Three lower bounds compared for a well between two plateaus

(a) A particle on the line has H = −d²/dx² + V with V = 2 tanh⁴x − 4 tanh³x + 20 tanh²x (ħ²/2m = 1). E₀ is its lowest energy. Bound E₀ by a solvable potential, by a factorization and by Temple's inequality.
(b) As in (a), with V = 2 tanh⁴x − 9 tanh³x + 20 tanh²x.

Bounds are rounded outwards (lower ones down, upper ones up), and energy variances are rounded up. Gaps, percentages and ratios of misses come from the rounded numbers as printed.

(a) Put t = tanh x ∈ (−1, 1), so that t′ = 1 − t² and V = 2t⁴ − 4t³ + 20t², which tends to 26 on the left and 18 on the right.

The Rosen–Morse potential V₀ = 667t²/36 − 23t/36 has levels eₙ = 667/36 − (23/6 − n)² − (529/5184)/(23/6 − n)² while 23/6 − n > √46/12, and a continuum from 161/9. Since
  V − V₀ + 1/16 = 2t⁴ − 4t³ + 53t²/36 + 23t/36 + 1/16 = 2(t² − t − 1/6)² + (1/36)(t − 1/2)² + t²/9 ≥ 0
min–max gives E₀ ≥ 551/144 − 1/16 = 271/72.

For real W(x), integrating ‖ψ′ + Wψ‖² by parts gives H = A†A + U, with A = d/dx + W and U = V + W′ − W². As A†A ≥ 0, E₀ ≥ inf U, and a number lies under U if the difference can be written with no negative term. With W = kt² + bt + a, U = (2 − k²)t⁴ − (2bk + 2k + 4)t³ + (−2ak − b² − b + 20)t² + (2k − 2ab)t + b − a², and inf U is largest near a = −0.0961, b = 4.04 and k = −0.377. For W = −2t²/5 + 121t/30 − 1/10,
  W′ = 4t³/5 − 121t²/30 − 4t/5 + 121/30 and W² = 4t⁴/25 − 242t³/75 + 14713t²/900 − 121t/150 + 1/100
  U = 46t⁴/25 + 2t³/75 − 343t²/900 + t/150 + 1207/300
  U − 4 = (t + 1/3)²[(12/7)(t − 7/20)² + 22t²/175] + t²/225 ≥ 0
so E₀ ≥ 4.

Let E₁ be the bottom of the rest of the spectrum. The Rosen–Morse potential V₀ = 20t² − 2t has levels eₙ = 20 − (4 − n)² − 1/(4 − n)² while 4 − n > 1, and a continuum from 18. Since
  V − V₀ + 1/2 = 2t⁴ − 4t³ + 2t + 1/2 = 2(t² − t − 1/2)² ≥ 0
min–max gives E₁ ≥ 98/9 − 1/2 = 187/18 > 10. If E₁ ≥ ρ, then (H − E₀)(H − ρ) ≥ 0, so a state of mean energy η < ρ and variance σ² gives Temple's bounds η − σ²/(ρ − η) ≤ E₀ ≤ η.

For ψ = (1 − 2t/5)φ with φ = e^(x/2) sech⁴x, (H − 4)ψ = (−4t⁵/5 + 18t⁴/5 − 2t² + t/10 + 3/20)φ. Averaging over the normalized φ², (n + 8)⟨tⁿ⁺¹⟩ = n⟨tⁿ⁻¹⟩ + ⟨tⁿ⟩, so ⟨t⟩ = 1/8, ⟨t²⟩ = 1/8, ⟨t³⟩ = 3/80, ⟨t⁴⟩ = 3/80, ⟨t⁵⟩ = 1/64, ⟨t⁶⟩ = 1/64, ⟨t⁷⟩ = 1/128, ⟨t⁸⟩ = 1/128, ⟨t⁹⟩ = 9/2048 and ⟨t¹⁰⟩ = 9/2048. Then
  ‖ψ‖² = ⟨4t²/25 − 4t/5 + 1⟩ = 1/50 − 1/10 + 1 = 23/25
  (ψ, (H − 4)ψ) = ⟨8t⁶/25 − 56t⁵/25 + 18t⁴/5 + 4t³/5 − 51t²/25 + t/25 + 3/20⟩ = 1/200 − 7/200 + 27/200 + 3/100 − 51/200 + 1/200 + 3/20 = 7/200
  ‖(H − 4)ψ‖² = ⟨16t¹⁰/25 − 144t⁹/25 + 324t⁸/25 + 16t⁷/5 − 364t⁶/25 + 12t⁵/25 + 127t⁴/25 − 2t³/5 − 59t²/100 + 3t/100 + 9/400⟩ = 9/3200 − 81/3200 + 81/800 + 1/40 − 91/400 + 3/400 + 381/2000 − 3/200 − 59/800 + 3/800 + 9/400 = 47/4000
so η = 4 + (7/200)/(23/25) = 743/184 and σ² = (47/4000)/(23/25) − (7/184)² < 0.0114. Thus E₀ ≥ 743/184 − 0.0114/(10 − 743/184) > 4.03613.

So 4.03613 ≤ E₀ ≤ 4.03805, a gap of 0.048% of the zero-point energy. Numerically (uncertified) E₀ ≈ 4.037597. On the same scale the lower bounds 3.76388, 4.00000 and 4.03613 miss it by 6.8%, 0.93% and 0.036%, and the upper by 0.011%. Here Temple's inequality comes 0.037597/0.001467 ≈ 26 times closer than the factorization.

(b) Put t = tanh x ∈ (−1, 1), so that t′ = 1 − t² and V = 2t⁴ − 9t³ + 20t², which tends to 31 on the left and 13 on the right.

The Rosen–Morse potential V₀ = 221t²/16 − 13t/16 has levels eₙ = 221/16 − (13/4 − n)² − (169/1024)/(13/4 − n)² while 13/4 − n > √26/8, and a continuum from 13. Since
  V − V₀ + 1/16 = 2t⁴ − 9t³ + 99t²/16 + 13t/16 + 1/16 = (t + 1/16)²[(1 − t)(29/4 − 2t) + 7/128] + (1/32)(t − 33/32)² + 3/4096 ≥ 0
min–max gives E₀ ≥ 207/64 − 1/16 = 203/64.

With W = bt² + at, U = (2 − b²)t⁴ − (2ab + 2b + 9)t³ + (−a² − a + 20)t² + 2bt + a, and inf U is largest near a = 3.61 and b = −0.527. For W = 7t/2 − t²/2,
  W′ = t³ − 7t²/2 − t + 7/2 and W² = t⁴/4 − 7t³/2 + 49t²/4
  U = 7t⁴/4 − 9t³/2 + 17t²/4 − t + 7/2
  U − 17/5 = 7t⁴/4 − 9t³/2 + 17t²/4 − t + 1/10 = (7/4)(t² − 9t/7 + 1/5)² + (1/12)(t − 3/5)² + 241t²/420 ≥ 0
so E₀ ≥ 17/5 = 3.4.

The Rosen–Morse potential V₀ = 285t²/16 − 15t/4 has levels eₙ = 285/16 − (15/4 − n)² − (225/64)/(15/4 − n)² while 15/4 − n > √30/4, and a continuum from 225/16. Since
  V − V₀ + 17/16 = 2t⁴ − 9t³ + 35t²/16 + 15t/4 + 17/16 = (1 − t)[(t + 1/4)²(7 − 2t) + (t + 23/32)² + 111/1024] ≥ 0
min–max gives E₁ ≥ 1184/121 − 17/16 = 16887/1936 > 17/2.

For ψ = (1 − 2t/3)φ with φ = e^x·(sech x)^(7/2), (H − 4)ψ = (−4t⁵/3 + 8t⁴ − 35t³/6 − 7t²/4 + 2t − 1/6)φ. Averaging over the normalized φ², (n + 7)⟨tⁿ⁺¹⟩ = n⟨tⁿ⁻¹⟩ + 2⟨tⁿ⟩, so ⟨t⟩ = 2/7, ⟨t²⟩ = 11/56, ⟨t³⟩ = 3/28, ⟨t⁴⟩ = 9/112, ⟨t⁵⟩ = 3/56, ⟨t⁶⟩ = 19/448, ⟨t⁷⟩ = 1/32, ⟨t⁸⟩ = 23/896, ⟨t⁹⟩ = 9/448 and ⟨t¹⁰⟩ = 243/14336. Then
  ‖ψ‖² = ⟨4t²/9 − 4t/3 + 1⟩ = 11/126 − 8/21 + 1 = 89/126
  (ψ, (H − 4)ψ) = ⟨8t⁶/9 − 20t⁵/3 + 107t⁴/9 − 14t³/3 − 37t²/12 + 19t/9 − 1/6⟩ = 19/504 − 5/14 + 107/112 − 1/2 − 407/672 + 38/63 − 1/6 = −67/2016
  ‖(H − 4)ψ‖² = ⟨16t¹⁰/9 − 64t⁹/3 + 716t⁸/9 − 266t⁷/3 + 25t⁶/36 + 1903t⁵/36 − 367t⁴/16 − 91t³/18 + 55t²/12 − 2t/3 + 1/36⟩ = 27/896 − 3/7 + 4117/2016 − 133/48 + 475/16128 + 1903/672 − 3303/1792 − 13/24 + 605/672 − 4/21 + 1/36 = 701/8064
so η = 4 + (−67/2016)/(89/126) = 5629/1424 and σ² = (701/8064)/(89/126) − (67/1424)² < 0.121. Thus E₀ ≥ 5629/1424 − 0.121/(17/2 − 5629/1424) > 3.9263.

So 3.9263 ≤ E₀ ≤ 3.9530, a gap of 0.68% of the zero-point energy. Numerically (uncertified) E₀ ≈ 3.94338. On the same scale the lower bounds 3.1718, 3.4000 and 3.9263 miss it by 20%, 14% and 0.43%, and the upper by 0.24%. Here Temple's inequality comes 0.54338/0.01708 ≈ 32 times closer than the factorization.